A strict-correlation bound on the ground state of three electrons hopping on 10 sites of a face-centred cubic lattice

A finite lattice model has three spin-½ electrons, at most two per site. With coordinates in units of 1/√2, the sites are A (1,2,0), B (0,3,0), C (2,3,0), D (2,2,1), E (2,4,1), F (3,0,2), G (3,2,2), H (4,3,2), J (3,1,3), K (2,2,3). The softened Coulomb pair energy 500/√(r² + 9) is rounded to w = 158, 151, 144, 139, 134, 129, 125, 118, 115, 112 at squared distances r² = 1, 2, 3, 4, 5, 6, 7, 9, 10, 11. A pair on one site has w = 167. A neutralizing background, −(3/10)Σ_j w_ij, gives the rounded site energies v = A −431, B −406, C −438, D −456, E −430, F −415, G −451, H −424, J −425, K −436. With n_i counting the particles on site i, the Hamiltonian is Ĥ = T + Σ v_i n_i + W, where W is the total repulsion and T hops with amplitude −t = −15 along the bonds AB, AC, AD, CD, CE, DG, FJ, GH, GJ, GK, JK. E₀ is its lowest eigenvalue.

Bounds are rounded outwards (lower ones down, upper ones up). Gaps come from the printed numbers.

The pair energies are
    A   B   C   D   E   F   G   H   J   K
A 167 158 158 158 144 129 139 125 125 134
B     167 151 144 144 112 125 115 112 125
C         167 158 158 125 144 139 125 134
D             167 151 144 158 144 144 151
E                 167 118 144 144 125 139
F                     167 151 134 158 144
G                         167 158 158 158
H                             167 144 144
J                                 167 158
K                                     167

Upper bounds. Without hopping, a best configuration (list of occupied sites) is AEJ, with repulsion 144 + 125 + 125 = 394 and site energy −1286, so E₀ ≤ −892. A trial vector from diagonalizing 450 states of least |S_z| gives E₀ ≤ −991.10, with ⟨n⟩ = A 0.42, B 0.07, C 0.48, D 0.48, E 0.08, F 0.05, G 0.61, H 0.08, J 0.41, K 0.31 (rounding makes them total 2.99). Gaps are relative to the 99.10 that hopping gains.

Lower bounds. For any potential u, Ĥ = (T + Σ (v_i + u_i) n_i) + (W − Σ u_i n_i). The first part describes free fermions, and is at least the sum of its lowest filled levels, which are rounded down here. The second is classical, and is at least its minimum over the 210 configurations.
1. Take u = 0. The filled levels sum to −2·483.97 − 468.06 = −1436.00. The classical minimum is 361, at BFH. So E₀ ≥ −1075.00 (gap 85%).
2. Take u = −v, which leaves bare hopping. The filled levels sum to −2·39.87 − 31.28 = −111.02. The classical minimum is 394 − 1286 = −892, at AEJ (tied with CDJ). So E₀ ≥ −1003.02 (gap 12%).
3. Take the mean field of the trial occupations, Σ_{j≠i} w_ij ⟨n_j⟩ + 83.5⟨n_i⟩, rounded and shifted: u = (5, 3, 5, 27, 27, 19, 10, 23, 0, 21). The filled levels sum to −2·469.61 − 457.68 = −1396.90. The classical minimum is 361 − 45 = 316, at BFH. So E₀ ≥ −1080.90 (gap 91%).
4. Maximize over u, which is Kohn–Sham theory with the strictly correlated functional, and round: u = (28, 0, 33, 52, 24, 14, 47, 19, 19, 33). The filled levels sum to −2·444.09 − 435.62 = −1323.80. The classical minimum is 394 − 71 = 323, at AEJ (tied with AGG, AGK, AHK, BGG, CDJ, CFK, CGK and DEF). So E₀ ≥ −1000.80 (gap 9.8%).

Before u is rounded, mixtures of the free ground states and of the classical minima share one density, A 0.41, B 0.08, C 0.45, D 0.46, E 0.09, F 0.07, G 0.58, H 0.09, J 0.45, K 0.31 (uncertified; rounding makes them total 2.99). The determinant of the filled levels is itself a trial state, with energy at most −989.3. The gap of 9.70 has two sources: the trial vector lies 1.29 above step 4's sum of levels and 8.41 above its classical minimum. Eight of the vector's likeliest configurations are
configuration | repulsion W | Σu | W − Σu above its minimum | probability
CDJ | 158 + 125 + 144 = 427 | 104 | 0 | 0.048
CGJ | 144 + 125 + 158 = 427 | 99 | 5 | 0.042
CDG | 158 + 144 + 158 = 460 | 132 | 5 | 0.042
AGJ | 139 + 125 + 158 = 422 | 94 | 5 | 0.040
ADG | 158 + 139 + 158 = 455 | 127 | 5 | 0.037
ADJ | 158 + 125 + 144 = 427 | 99 | 5 | 0.037
CGK | 144 + 134 + 158 = 436 | 113 | 0 | 0.035
AGG | 139 + 139 + 167 = 445 | 122 | 0 | 0.034

Changing the hopping, with u optimized anew and each gap relative to that hopping's gain:
t | E₀ ≥, with u = 0 | E₀ ≥, best u | E₀ ≤ | gap
3 | −1006.7 | −912.31 | −905.38 | 52%
10 | −1042.1 | −963.83 | −954.68 | 15%
15 | −1075.0 | −1000.80 | −991.10 | 9.8%
30 | −1181.4 | −1111.76 | −1101.39 | 5.0%
100 | −1695.6 | −1629.77 | −1618.76 | 1.5%
300 | −3174.5 | −3109.87 | −3098.64 | 0.51%